Freezing one spin at a time: a lower bound for a seven-site cluster with nine bonds in the Hubbard model

The seven sites have one orbital each, and the nine bonds are 1–2–3–4–5, 1–6, 2–4, 2–6, 2–7 and 3–5. The Hamiltonian is H = −t Σ hᵢⱼ + U Σ nᵢ↑nᵢ↓, where hᵢⱼ = Σσ (c†ᵢσ cⱼσ + h.c.) hops along a bond. Here t = 1 and U = 6, so energies are in units of t.

We bound E₀, the lowest energy of this finite lattice model with six electrons, from below using only 7×7 matrices.

Bounds are rounded outwards (lower ones down, upper ones up), unless marked “about”. Gaps and percentages come from the printed numbers.

The one-electron levels are −2.946, −1.552, −0.294, 0.715, 1 (twice) and 2.077, so six free electrons close a shell below a gap of 1.009. Minimizing the one-body part and the interaction separately gives about −9.58. From above, the best determinant found, which breaks spin symmetry with |n↑ − n↓| up to 0.93, gives −4.023 and a Lanczos vector of spin 0 over 1225 determinants gives E₀ ≤ −5.256, a correlation energy of 1.233.

Every multiplet has a state with three electrons of each spin. Write H = H↑ + H↓, where H↑ has the up spins' one-body terms and half of the interaction. The down electrons don't move in H↑ (a Falicov–Kimball model), so its minimum is found by freezing them on three sites, raising those by 3, and filling the lowest three levels. H↓ has the same minimum. There are 35 patterns, in 18 symmetry classes, and all were bounded in interval arithmetic in <0.01 s. These are the lowest eight and the highest two. A bond is cut if just one of its ends holds a frozen electron.

frozen on | equivalent patterns | bonds cut | moving electrons there | energy ≥
{1, 3, 5} | 4 | 5 | 0.29 | −2.9547
{1, 3, 4} | 2 | 6 | 0.34 | −2.8565
{1, 3, 7} | 4 | 6 | 0.24 | −2.7930
{1, 2, 5} | 2 | 7 | 0.36 | −2.7301
{2, 3, 5} | 2 | 6 | 0.39 | −2.7170
{1, 3, 6} | 2 | 5 | 0.28 | −2.6695
{1, 2, 3} | 4 | 6 | 0.39 | −2.6515
{2, 3, 4} | 1 | 5 | 0.42 | −2.5724
{1, 2, 7} | 2 | 4 | 0.32 | −2.2168
{1, 2, 6} | 1 | 3 | 0.37 | −1.9341

With {1, 3, 5} frozen, the filled levels are −2.307, −0.546 and −0.101, and the next is 1.591. Before rounding, the filled levels add up to the table's first energy, so E₀ ≥ 2×(−2.9547) = −5.9094. That closes 85% of the distance from −9.58 to the upper bound and leaves 53% of the correlation energy.

Nothing yet makes the frozen and the moving electrons share one density, as the two spins do at Sᶻ = 0 in any multiplet. Adding Σ wᵢ(nᵢ↑ − nᵢ↓) to H↑ and subtracting it from H↓ leaves H unchanged, and keeps the halves mirror images. A moving electron now pays wᵢ and a frozen one −wᵢ. The table gives mean densities per spin and site for the pattern above, each rounded on its own, and tuned values of w, with w₁ = 0.

equivalent sites | frozen | moving | trial state | w
1, 6 | 1/2 | 0.41 | 0.45 | 0
2 | 0 | 0.48 | 0.41 | 0.19
3, 4 | 1/2 | 0.40 | 0.38 | 0.01
5 | 1 | 0.09 | 0.45 | −0.05
7 | 0 | 0.83 | 0.48 | 0.06

lowest patterns now | bonds cut | filled levels' sum ≥ | Σw over the pattern | energy ≥
{1, 2, 3} | 6 | −2.5786 | 0.2 | −2.7786
{1, 2, 5} | 7 | −2.6353 | 0.14 | −2.7753
{1, 3, 7} | 6 | −2.7042 | 0.07 | −2.7742
{2, 3, 5} | 6 | −2.6232 | 0.15 | −2.7732
{1, 3, 5} | 5 | −2.8129 | −0.04 | −2.7729
{1, 3, 4} | 6 | −2.7523 | 0.02 | −2.7723

So E₀ ≥ 2×(−2.7786) = −5.5572, and the gap shrinks by 54%, to 24% of the correlation energy. For other U and electron numbers N the same steps give:

U | N | a lowest pattern at w = 0 | bonds cut | E₀ ≥ | with tuned w | E₀ ≤ (determinant)
−4 | 6 | {1, 3, 7} | 6 | −17.232 | −17.113 | −15.856
0.5 | 6 | {3, 4, 5} | 2 | −9.095 | −8.930 | −8.889
2 | 6 | {1, 3, 5} | 5 | −7.799 | −7.462 | −6.875
4 | 6 | {1, 3, 5} | 5 | −6.643 | −6.285 | −5.058
8 | 6 | {1, 3, 5} | 5 | −5.430 | −5.057 | −3.453
16 | 6 | {1, 3, 5} | 5 | −4.545 | −4.098 | −2.615
6 | 2 | {7} | 1 | −5.785 | −5.284 | −4.867
6 | 4 | {5, 7} | 3 | −7.942 | −6.999 | −5.725
6 | 8 | {2, 3, 4, 5} | 3 | −0.212 | 0.621 | 2.243
6 | 10 | {2, 3, 4, 5, 7} | 2 | 12.156 | 12.642 | 13.144
6 | 12 | {1, 2, 3, 4, 5, 7} | 2 | 25.949 | 26.508 | 26.916